Temple's bound by hand for the lowest S level of (K⁻, μ⁻, ⁴He)

Particle 1 is a kaon of mass 4.672, 2 is a muon of mass 1, and 3 is a ⁴He nucleus of mass 35.28, idealized as nonrelativistic point charges in continuous space. With ħ, e and the muon's mass set to 1,
H = p₁²/9.344 + p₂²/2 + p₃²/70.56 − 2/r₁ − 2/r₂ + 1/r₁₂,
where r₁ and r₂ are measured from particle 3 and p₃ = −p₁ − p₂.
The S sector has L = 0 and even parity. Its continuum starts at E∞ = −8.25130957…, the 1s energy of (K⁻, ⁴He), whose reduced mass is about 4.126. Enclose its lowest level E₁ with a single exponential, relative to the binding energy B = E∞ − E₁.

Bounds are rounded outwards (lower ones down, upper ones up). Gaps and the final percentages come from the printed numbers.

Removing the recoil. Particle 3's kinetic energy and a share of particle 1's attraction form a hydrogenic problem, so p₃²/70.56 − 0.234/r₁ ≥ −35.28 × 0.234²/2. That leaves an atom with a fixed centre:
H ≥ H′ = p₁²/9.344 + p₂²/2 − 1.766/r₁ − 2/r₂ + 1/r₁₂ − 0.965895…

The next level. Removing the positive term 1/r₁₂ lowers the first levels to −10.2513… (1s1s), −8.7513… (1s2s), −8.4735… (1s3s) and −8.3763… (1s4s). On 1s1s, 1s2s and 1s3s, r₁₂ has the matrix D ≈ [0.7778, −0.2737, −0.1189; −0.2737, 3.007, −0.9235; −0.1189, −0.9235, 6.753], and by Cauchy–Schwarz 1/r₁₂ is at least the operator that is D⁻¹ on them and 0 elsewhere (Bazley's projection). Adding D⁻¹ to their energies gives [−8.9118, 0.1348, 0.0420; 0.1348, −8.3906, 0.0517; 0.0420, 0.0517, −8.3176], with eigenvalues −8.9459, −8.4006 and −8.2735. 1s4s and the higher states stay put, so, rounding down, E₂ ≥ −8.401. With no level in between, (H − E₁)(H + 8.401) ≥ 0, which is Temple's E₁ ≥ ⟨H⟩ − σ²/(−8.401 − ⟨H⟩) for a state with ⟨H⟩ < −8.401 and variance σ².

An uncorrelated function. Take φ = exp(−8.25r₁ − 0.3r₂), with θᵢ the angle at particle i:
Hφ/φ ≈ −8.29497 − 3.1742e-4/r₁ − 1.6915/r₂ + 1/r₁₂ − (55/784) cos θ₃.
Here ⟨1/r₁⟩ = 8.25, ⟨1/r₂⟩ = 0.3, ⟨1/r₁₂⟩ ≈ 0.29927 and ⟨cos θ₃⟩ = 0, so ⟨H⟩ ≈ −8.29497 − 0.00262 − 0.50745 + 0.29927 = −8.50577, which rounds up to −8.5057. Also ⟨1/r₁₂²⟩ ≈ 0.17755, ⟨1/r₁²⟩ = 136.125, ⟨1/(r₁r₁₂)⟩ = 7139/2888, ⟨1/r₂²⟩ = 0.18, ⟨1/(r₂r₁₂)⟩ = 308/1805, ⟨cos² θ₃⟩ = 1/3 and ⟨cos θ₃/r₁₂⟩ = 605/61731. The covariances of 1/r₁, 1/r₂, 1/r₁₂ and cos θ₃ are
[68.06, 0, 0.002975, 0; 0, 0.09000, 0.08086, 0; 0.002975, 0.08086, 0.08799, 0.009801; 0, 0, 0.009801, 0.3333].
Weighted by the coefficients in Hφ/φ, the diagonal gives 0.000007 + 0.2575 + 0.0880 + 0.0016 and the cross terms −0.2749, so σ² ≈ 0.0722. Subtracting 0.0722/0.1047 gives −9.196 ≤ E₁ ≤ −8.5057.

For scale, a separate calculation with 111 Hylleraas terms gives −8.76682 ≤ E₁ ≤ −8.76664, whose upper end gives B ≈ 0.515. These are several choices of exp(−αr₁ − βr₂ + γr₁₂), some tuned on a coarse grid:
choice | α, β, γ | E₁ ≤ | σ² | E₁ ≥ | gap/B
hydrogenic | 8.2513…, 1.9448…, 0 | −8.379 | 2.62 | none, as ⟨H⟩ > −8.401 | –
tuned for ⟨H⟩ at γ = 0 | 8.25, 1, 0 | −8.759 | 0.418 | −9.927 | 2.3
tuned for Temple at γ = 0 | 8.25, 0.3, 0 | −8.5057 | 0.0722 | −9.196 | 1.3
tuned for ⟨H⟩ | 8.25, 1.1, 0.05 | −8.76019 | 0.3986 | −9.870 | 2.2
tuned for Temple | 8.25, 0.3, 0 | −8.5057 | 0.0722 | −9.196 | 1.3
exact cusps | 8.2513…, 1.9448…, 0.8236… | −8.672 | 1.147 | −12.91 | 8.2

One more term, ψ = (1 + t f) exp(−8.25r₁ − 0.3r₂), with t chosen for the lower bound:
f | t | E₁ ≤ | σ² | E₁ ≥ | gap/B
r₁₂² | −0.0022 | −8.5209 | 0.0790 | −9.180 | 1.3
The table leaves out f = r₁₂, r₁r₂ cos θ₃, (r₁ − r₂)², r₁r₂, r₁, r₂, r₂² and (r₁₂ − r₂), each of which removes under 3% of the lower bound's error. For f = r₁₂², in Lehmann's form, E₁ ≥ −8.401 + ‖(H + 8.401)ψ‖²/⟨ψ|H + 8.401|ψ⟩ ≈ −8.401 − (0.08320 + 1.468t + 204.5t²)/(0.1048 − 0.03771t − 180.7t²), which at t = −0.0022 is at least −9.180.

Measured from −8.76664, that function's upper bound is 48% of B higher and its lower bound 80% lower, against 290% without repulsion. Bazley's small matrix itself gives E₁ ≥ −8.946, which is 35% lower, and so beats every Temple bound from these one- and two-term functions.